Two-electron density-matrix bounds for acrolein (H₂CCHCHO) with C2–C3 at 2.1 Å, (8e, 8o)

The model geometry is planar Cs, with these bond lengths in Å: C1–C2 1.33; C2–C3 1.46; C3–O 1.20; C1–H1 1.08; C1–H2 1.08; C2–H3 1.08; C3–H4 1.11. Angles: C3–C2–C1 122°, O–C3–C2 125°, H3–C2–C1 122°, H1–C1–C2 122°, H2–C1–C2 121°, H4–C3–C2 114°. Dihedrals: O–C3–C2–C1 180°, C3–C2–C1–H1 180°. From there C2–C3 is set to 2.1 Å, the pieces moving rigidly. H is the Coulomb Hamiltonian of 8 electrons in the 8 natural orbitals of a ¹A′ CASSCF/6-31G solution, with 11 inner orbitals (11 a′) kept full. This finite model is defined by its integrals in double precision, and its lower bounds say nothing about the continuum.

Orbitals (Cs labels; main atomic weights):
1 (a′): σ(C1–C2); C1 2p 39%, C2 2p 32%
2 (a″): π(C–C); C2 2p 42%, C1 2p 40%
3 (a″): π(C3–O); O 2p 54%, C3 2p 29%
4 (a′): σ(C2–C3); C2 2p 39%, C3 2p 33%
5 (a′): σ*(C2–C3); C2 2p 34%, C3 2p 29%, C3 2s 15%
6 (a″): π*(C3–O); C3 2p 47%, O 2p 30%
7 (a″): π*(C–C); C2 2p 42%, C1 2p 36%
8 (a′): σ*(C1–C2); C2 2p 29%, C1 2p 26%, C1 2s 23%

The determinant Φ with occupations |22220000⟩ lies at −190.5737 hartree. E is H's lowest singlet eigenvalue, in millihartree (mEh) from there, and −E will be called the correlation energy. How closely does each positivity condition bound E, and what does it forbid?

Energy bounds are rounded outwards (lower ones down, upper ones up). The gaps and percentages that follow come from the printed numbers, and are rounded down where marked ≥.

⟨H⟩ is linear in the one- and two-electron density matrices (the moments), so its minimum under conditions that every state obeys is a lower bound, here certified in interval arithmetic. The minimizing moments are called the optimum. With annihilators a, occupations n = a†a and their total N, ⟨B†B⟩ ≥ 0 for any linear combination B of monomials aa (D), a†a† (Q) or a†a (G). For aaa (T1) or a†aa (T2), the three-electron terms cancel in ⟨B†B + BB†⟩ ≥ 0. The moments are spin-invariant, and obey the sum rules ⟨X(N − 8)⟩ = ⟨XS_z⟩ = 0 for X = 1 or a†a. So the 8 electrons form 10 singlet and 18 triplet pairs, as do the 8 holes. The 580 distinct moments fill blocks of these sizes.
operators | A′ | A″
D, Q, spin 0 | 20 | 16
D, Q, spin 1 | 12 | 16
G, spin 0 | 32 | 32
G, spin 1 | 32 | 32
T1, spin 1/2 | 84 | 84
T1, spin 3/2 | 28 | 28
T2, spin 1/2 | 256 | 256
T2, spin 3/2 | 112 | 112

H couples Φ by V = 162 mEh to a function with occupations |22202000⟩ that lies Δ = 703 above it, so those two alone reach about Δ/2 − √(V² + Δ²/4) = −36. Full CI (900 ¹A′ functions) gives a state Ψ with the leading weights |22220000⟩ 0.861, |22202000⟩ 0.039, |22020200⟩ 0.023, |21120110⟩ 0.013, |20220020⟩ 0.013, |22020110⟩ 0.0052 and occupations 1.982, 1.917, 1.905, 1.902, 0.098, 0.097, 0.081, 0.017. Ψ proves E ≤ −142.676 and is numerically exact, so a lower bound's gap to that is its own slack. Among cheaper upper bounds, CISD (81 functions) gives −129.8, CISDT (289 functions) gives −130.2 and CISDTQ (611 functions) gives −142.21.

In the ladder, Pauli caps each spin orbital at one electron. An eigenvalue is the least value of a condition's mean square over B with coefficients of norm 1, and the last column has those below −10⁻⁵ of the next two conditions, at each optimum.
conditions | E ≥ | gap | gap over −E | seconds | eigenvalues
D | −5237 | 5094.324 | 3571% | 0.1 | Q −3.0, G −12
D+Pauli | −3379 | 3236.324 | 2268% | 0.1 | Q −1.0, G −6.0
DQ | −1210 | 1067.324 | 748% | 0.1 | G −2.9, T1 −0.50
DG | −158.81 | 16.134 | 11% | 0.2 | Q −0.052, T1 −0.048
DQG | −154.17 | 11.494 | 8.1% | 0.2 | T1 −0.014, T2 −0.019
DQG+T1 | −145.76 | 3.084 | 2.2% | 0.5 | T2 −0.0055
DQG+T2 | −143.147 | 0.471 | 0.33% | 3.5 | T1 −0.00005
DQG+T1+T2 | −143.138 | 0.462 | 0.32% | 4.5 | –

D alone lets orbital 1 [σ(C1–C2)] hold 3.98 electrons, and Pauli closes 36% of the D gap.

The D+Pauli optimum violates Q, for example on orbital 1 [σ(C1–C2)]. For B = a†₁↑a†₁↓, B†B = (1−n₁↑)(1−n₁↓) = 1 − n₁↑ − n₁↓ + n₁↑n₁↓ has the mean 0.004 in Ψ, but −0.991 in that optimum. In all, Q closes 67% of the D+Pauli gap. Imposing this inequality alone gives E ≥ −2858, or 24% of the gain from Q.

The DQ optimum violates G, for example on orbitals 1 [σ(C1–C2)], 3 [π(C3–O)] and 8 [σ*(C1–C2)]. Take B₁ = a†₃↑a₁↓ and B₂ = a†₃↑a₈↓.
rounded mean of | Ψ | DQ
B₁†B₁ = n₁↓(1−n₃↑) = n₁↓ − n₁↓n₃↑ | 0.046 | −0.183
B₂†B₂ = (1−n₃↑)n₈↓ = n₈↓ − n₃↑n₈↓ | 0.001 | −0.269
B₁†B₂ = (1 − n₃↑)a†₁↓a₈↓ | 0.000 | −0.716
The last column's −0.269 for B₂ is already impossible, and the cross term makes it worse. For B = B₁ + B₂, ⟨B†B⟩ = −0.183 − 0.269 − 2×0.716 = −1.884, against 0.047 in Ψ. In all, G closes 99% of the DQ gap. Imposing this 2×2 block alone gains next to nothing. All of G on these 3 orbitals gives E ≥ −1208, or 0.2% of the gain from G.

The DG optimum violates Q, for example on orbitals 1 [σ(C1–C2)], 4 [σ(C2–C3)] and 5 [σ*(C2–C3)]. Take B₁ = a†₅↑a†₅↓, B₂ = a†₄↑a†₄↓ and B₃ = a†₁↑a†₁↓.
rounded mean of | Ψ | DG
B₁†B₁ = (1−n₅↑)(1−n₅↓) = 1 − n₅↑ − n₅↓ + n₅↑n₅↓ | 0.945 | 0.943
B₂†B₂ = (1−n₄↑)(1−n₄↓) = 1 − n₄↑ − n₄↓ + n₄↑n₄↓ | 0.044 | 0.049
B₃†B₃ = (1−n₁↑)(1−n₁↓) = 1 − n₁↑ − n₁↓ + n₁↑n₁↓ | 0.004 | 0.005
B₁†B₂ = a₅↓a₅↑a†₄↑a†₄↓ = a†₄↑a†₄↓a₅↓a₅↑ | −0.202 | −0.213
B₁†B₃ = a₅↓a₅↑a†₁↑a†₁↓ = a†₁↑a†₁↓a₅↓a₅↑ | −0.009 | −0.065
B₂†B₃ = a₄↓a₄↑a†₁↑a†₁↓ = a†₁↑a†₁↓a₄↓a₄↑ | 0.002 | −0.006
For B = B₁ + 3B₂ + 3B₃, the last column gives ⟨B†B⟩ = 0.943 + 9×0.049 + 9×0.005 − 6×0.213 − 6×0.065 − 18×0.006 = −0.347, against 0.147 in Ψ. In all, Q closes 29% of the DG gap. Imposing this 3×3 block alone gives E ≥ −158.25, or 12% of the gain from Q. All of Q on these 3 orbitals gives E ≥ −158.04, or 17% of that gain.

The DQG optimum violates T1, for example on orbitals 2 [π(C–C)], 4 [σ(C2–C3)], 5 [σ*(C2–C3)] and 7 [π*(C–C)]. Take B₁ = a₅↓a₅↑a₂↑ and B₂ = a₇↓a₅↑a₄↑ (braces are anticommutators).
rounded mean of | Ψ | DQG
{B₁†, B₁} = n₂↑n₅↑n₅↓ + (1−n₂↑)(1−n₅↑)(1−n₅↓) = 1 − n₂↑ − n₅↑ − n₅↓ + n₂↑n₅↑ + n₂↑n₅↓ + n₅↑n₅↓ | 0.078 | 0.080
{B₂†, B₂} = n₄↑n₅↑n₇↓ + (1−n₄↑)(1−n₅↑)(1−n₇↓) | 0.004 | −0.001
{B₁†, B₂} = [n₅↑ + (1−n₅↑)]a†₂↑a†₅↓a₇↓a₄↑ = a†₂↑a†₅↓a₇↓a₄↑ | −0.013 | −0.021
The last column's −0.001 for B₂ is already impossible, and the cross term makes it worse. For B = B₁ + 3B₂, ⟨B†B + BB†⟩ = 0.080 − 9×0.001 − 6×0.021 = −0.055, against 0.036 in Ψ. In all, T1 closes 73% of the DQG gap. Imposing this 2×2 block alone gives E ≥ −153.78, or 4.6% of the gain from T1. All of T1 on these 4 orbitals gives E ≥ −153.36, or 9.6% of that gain.

The DQG optimum violates T2, for example on orbitals 2 [π(C–C)], 4 [σ(C2–C3)], 5 [σ*(C2–C3)] and 7 [π*(C–C)]. Take B₁ = a†₄↓a₅↓a₂↑ and B₂ = a†₄↓a₇↓a₄↑.
rounded mean of | Ψ | DQG
{B₁†, B₁} = n₂↑(1−n₄↓)n₅↓ + (1−n₂↑)n₄↓(1−n₅↓) = n₄↓ − n₂↑n₄↓ + n₂↑n₅↓ − n₄↓n₅↓ | 0.079 | 0.077
{B₂†, B₂} = n₄↑(1−n₄↓)n₇↓ + (1−n₄↑)n₄↓(1−n₇↓) | 0.005 | −0.002
{B₁†, B₂} = [(1−n₄↓) + n₄↓]a†₂↑a†₅↓a₇↓a₄↑ = a†₂↑a†₅↓a₇↓a₄↑ | −0.013 | −0.021
The last column's −0.002 for B₂ is already impossible, and the cross term makes it worse. For B = B₁ + 3B₂, ⟨B†B + BB†⟩ = 0.077 − 9×0.002 − 6×0.021 = −0.067, against 0.046 in Ψ. In all, T2 closes 96% of the DQG gap. Imposing this 2×2 block alone gives E ≥ −153.86, or 2.8% of the gain from T2. All of T2 on these 4 orbitals gives E ≥ −152.70, or 13% of that gain.

The DQG+T1 optimum violates T2, for example on orbitals 1 [σ(C1–C2)], 2 [π(C–C)], 3 [π(C3–O)], 4 [σ(C2–C3)] and 8 [σ*(C1–C2)]. Take B₁ = a†₂↓a₂↑a₁↑, B₂ = a†₃↓a₃↑a₁↑, B₃ = a†₄↓a₄↑a₁↑ and B₄ = a†₈↓a₈↑a₁↑.
rounded mean of | Ψ | DQG+T1
{B₁†, B₁} = n₁↑n₂↑(1−n₂↓) + (1−n₁↑)(1−n₂↑)n₂↓ = n₂↓ + n₁↑n₂↑ − n₁↑n₂↓ − n₂↑n₂↓ | 0.014741 | 0.013713
{B₂†, B₂} = n₁↑n₃↑(1−n₃↓) + (1−n₁↑)(1−n₃↑)n₃↓ | 0.012232 | 0.011015
{B₃†, B₃} = n₁↑n₄↑(1−n₄↓) + (1−n₁↑)(1−n₄↑)n₄↓ | 0.004832 | 0.005326
{B₄†, B₄} = n₁↑n₈↑(1−n₈↓) + (1−n₁↑)(1−n₈↑)n₈↓ | 0.001678 | 0.001490
{B₁†, B₂} = [n₁↑ + (1−n₁↑)]a†₂↑a†₃↓a₃↑a₂↓ = a†₂↑a†₃↓a₃↑a₂↓ | −0.010132 | −0.009158
{B₁†, B₃} = [n₁↑ + (1−n₁↑)]a†₂↑a†₄↓a₄↑a₂↓ = a†₂↑a†₄↓a₄↑a₂↓ | −0.002607 | −0.003029
{B₁†, B₄} = [n₁↑ + (1−n₁↑)]a†₂↑a†₈↓a₈↑a₂↓ = a†₂↑a†₈↓a₈↑a₂↓ | 0.001143 | 0.001324
{B₂†, B₃} = [n₁↑ + (1−n₁↑)]a†₃↑a†₄↓a₄↑a₃↓ = a†₃↑a†₄↓a₄↑a₃↓ | −0.001412 | −0.001706
{B₂†, B₄} = [n₁↑ + (1−n₁↑)]a†₃↑a†₈↓a₈↑a₃↓ = a†₃↑a†₈↓a₈↑a₃↓ | 0.000252 | 0.000714
{B₃†, B₄} = [n₁↑ + (1−n₁↑)]a†₄↑a†₈↓a₈↑a₄↓ = a†₄↑a†₈↓a₈↑a₄↓ | −0.000076 | −0.000043
For B = 2B₁ + 2B₂ + 2B₃ − 3B₄, the last column gives ⟨B†B + BB†⟩ = 4×0.013713 + 4×0.011015 + 4×0.005326 + 9×0.001490 − 8×0.009158 − 8×0.003029 − 12×0.001324 − 8×0.001706 − 12×0.000714 + 12×0.000043 = −0.001458, against 0.013286 in Ψ. In all, T2 closes 85% of the DQG+T1 gap. Imposing this 4×4 block alone gains next to nothing. All of T2 on these 5 orbitals gives E ≥ −145.73, or 1.1% of the gain from T2.

The optima's moments, here and above, are uncertified. In this selection, n with no arrow counts both spins, and S is an orbital's spin.
rounded mean of | Ψ | DQG+T1+T2 | DQG+T1 | DQG | DQ
n₁ | 1.982 | 1.982 | 1.980 | 1.980 | 1.032
n₂ | 1.917 | 1.916 | 1.914 | 1.906 | 1.025
n₃ | 1.905 | 1.904 | 1.901 | 1.896 | 1.005
n₄ | 1.902 | 1.901 | 1.898 | 1.892 | 1.000
n₅ | 0.098 | 0.099 | 0.102 | 0.109 | 0.999
n₆ | 0.097 | 0.098 | 0.104 | 0.108 | 0.994
n₇ | 0.081 | 0.082 | 0.083 | 0.090 | 0.976
n₈ | 0.017 | 0.018 | 0.018 | 0.019 | 0.969
a†₅↑a†₅↓a₄↓a₄↑ | −0.202 | −0.202 | −0.204 | −0.212 | −0.035
a†₆↑a†₆↓a₃↓a₃↑ | −0.154 | −0.155 | −0.158 | −0.163 | 0.091
a†₇↑a†₇↓a₂↓a₂↑ | −0.117 | −0.116 | −0.116 | −0.118 | 0.049
S₆·S₇ | −0.018 | −0.018 | −0.016 | −0.018 | 0.246
S₂·S₃ | −0.015 | −0.015 | −0.014 | −0.016 | −0.033

So −143.138 ≤ E ≤ −142.676. CISD provably holds at least 129.8/154.17 ≥ 84.1% of the correlation energy by DQG, and 129.8/143.138 ≥ 90.6% by DQG+T1+T2.